Consistent marginals for the spin-½ Heisenberg sawtooth chain

Each cell n ∈ ℤ has spins aₙ and bₙ of length ½ (ħ = 1), and

H = Σₙ [aₙ·bₙ + bₙ·aₙ₊₁ + 0.5 aₙ·aₙ₊₁].

Bound the ground-state energy per cell, e, by requiring a cluster's density matrix to look translation invariant.

Gaps and percentages come from the printed, rounded numbers.

On the consecutive sites a₁, b₁, a₂, b₂, a₃, b₃ (written a₁…b₃), sharing each term equally among its copies gives

K = (1/3) (a₁·b₁ + a₂·b₂ + a₃·b₃) + (1/2) (b₁·a₂ + b₂·a₃) + (1/4) (a₁·a₂ + a₂·a₃),

whose translates add up to H. The sectors of K begin at −0.8540 for total spin 0 (5 multiplets), −0.815 for 1 (9), −0.249 for 2 (5) and 0.625 for 3 (1). So e ≥ −0.8540 (bounds are verified and rounded outwards). Averaged over translations, the true state has the same reduced density matrix (marginal) on a₁…b₂ and a₂…b₃, and minimizing ⟨K⟩ under that condition raises the bound to −0.8351. To see what matters, each row below requires one more operator to have the same mean on all its copies in the cluster. Each was picked for its gain and simplicity, from up to 13 tried at that step.

operator | copies' means in the previous optimal density matrix | e ≥ | part of the full gain so far
aₙ·bₙ | −0.44, −0.38, −0.54 | −0.8351 | 100%

The multipliers of these conditions add terms that cancel between translates. Rounded, they give the certificate

K′ = 0.3 a₁·b₁ + 0.6 a₂·b₂ + 0.1 a₃·b₃ + 0.5 b₁·a₂ + 0.5 b₂·a₃ + 0.25 a₁·a₂ + 0.25 a₂·a₃.

The sectors of K′ begin at −0.8352 for total spin 0, −0.799 for 1, −0.447 for 2 and 0.625 for 3. So e ≥ −0.8352. The last row's −0.8351 uses the multipliers before rounding, in a separate certificate.

On a₁…a₄, equal shares give −0.8438, and equal marginals on a₁…a₃ and a₂…a₄ give −0.8202.

operator | copies' means in the previous optimal density matrix | e ≥ | part of the full gain so far
aₙ·bₙ | −0.63, −0.47, −0.32 | −0.8267 | 72%
bₙ·aₙ₊₁ | −0.47, −0.43, −0.52 | −0.8203 | 99.6%

Rounded, the multipliers of these conditions give

K″ = 0.2 a₁·b₁ + 0.45 a₂·b₂ + 0.35 a₃·b₃ + 0.35 b₁·a₂ + 0.45 b₂·a₃ + 0.2 b₃·a₄ + 0.15 a₁·a₂ + 0.2 a₂·a₃ + 0.15 a₃·a₄.

The sectors of K″ begin at −0.82042 for total spin ½, −0.699 for 3/2, −0.188 for 5/2 and 0.625 for 7/2. So e ≥ −0.8205. The last row's −0.8203 uses the multipliers before rounding, and the full −0.8202 uses all the conditions, in separate certificates.

Matrix-product states of bond dimension χ give e ≤ −0.773 (χ = 2), −0.799 (χ = 4), −0.8009 (χ = 8) and −0.8011 (χ = 16 to 32). The best product state found has −0.3750, so the correlation energy is about 0.4261. The table's three lower bounds impose no condition, equal means for the terms of H, and equal marginals. The gap from the third to −0.8011 is given relative to the correlation energy.

best cluster tried of each length | states | no condition | terms of H | marginals | gap | time
a₁b₁a₂ | 8 | −0.875 | −0.875 | −0.875 | 17% | 0.3 s
a₁…b₂ | 16 | −0.875 | −0.875 | −0.875 | 17% | 0.02 s
a₁…a₃ | 32 | −0.856 | −0.8351 | −0.8351 | 8.0% | 0.03 s
a₁…b₃ | 64 | −0.8540 | −0.8351 | −0.8351 | 8.0% | 0.04 s
a₁…a₄ | 128 | −0.8438 | −0.8202 | −0.8202 | 4.5% | 0.05 s
a₁…b₄ | 256 | −0.8431 | −0.8202 | −0.8202 | 4.5% | 0.08 s
a₁…a₅ | 512 | −0.837 | −0.814 | −0.814 | 3.0% | 0.2 s
a₁…b₅ | 1024 | −0.837 | −0.814 | −0.814 | 3.0% | 0.4 s
a₁…a₆ | 2048 | −0.832 | −0.8097 | −0.8096 | 2.0% | 4 s

Hence −0.8096 ≤ e ≤ −0.8011. The lower bound comes from the marginals on a₁…a₆, by a separate certificate that is not printed. On a₁…a₆, operators outside H close 1% of the gap left at −0.8097.

uncertified mean | optimum on 6 spins | on 11 | trial state
aₙ·bₙ | −0.464 | −0.445 | −0.443
bₙ·aₙ₊₁ | −0.464 | −0.445 | −0.435
aₙ·aₙ₊₁ | 0.187 | 0.162 | 0.155

The optimum has entropy under 0.01 bits on a₁…b₃ but 1.32 on a₁…b₂, a drop that no translation-invariant state can have. On a₁…a₆ the drop is 0.55 bits.

With coefficient g on O = aₙ·aₙ₊₁, equal marginals within a₁…a₅ and freshly optimized trial states with χ ≤ 16 give:

g | e ≥ | e ≤ | product state | gap | ⟨O⟩ at the optimum | in the trial state
0.25 | −0.857 | −0.842 | −0.438 | 3.7% | 0.180 | 0.171
0.5 | −0.814 | −0.8011 | −0.3750 | 3.0% | 0.165 | 0.155
0.75 | −0.7752 | −0.7663 | −0.3542 | 2.2% | 0.136 | 0.117
1 | −0.750001 | −0.749999 | −0.375000 | 0.00053% | −0.013 | 0.000
1.5 | −0.837 | −0.818 | −0.458 | 5.3% | −0.314 | −0.249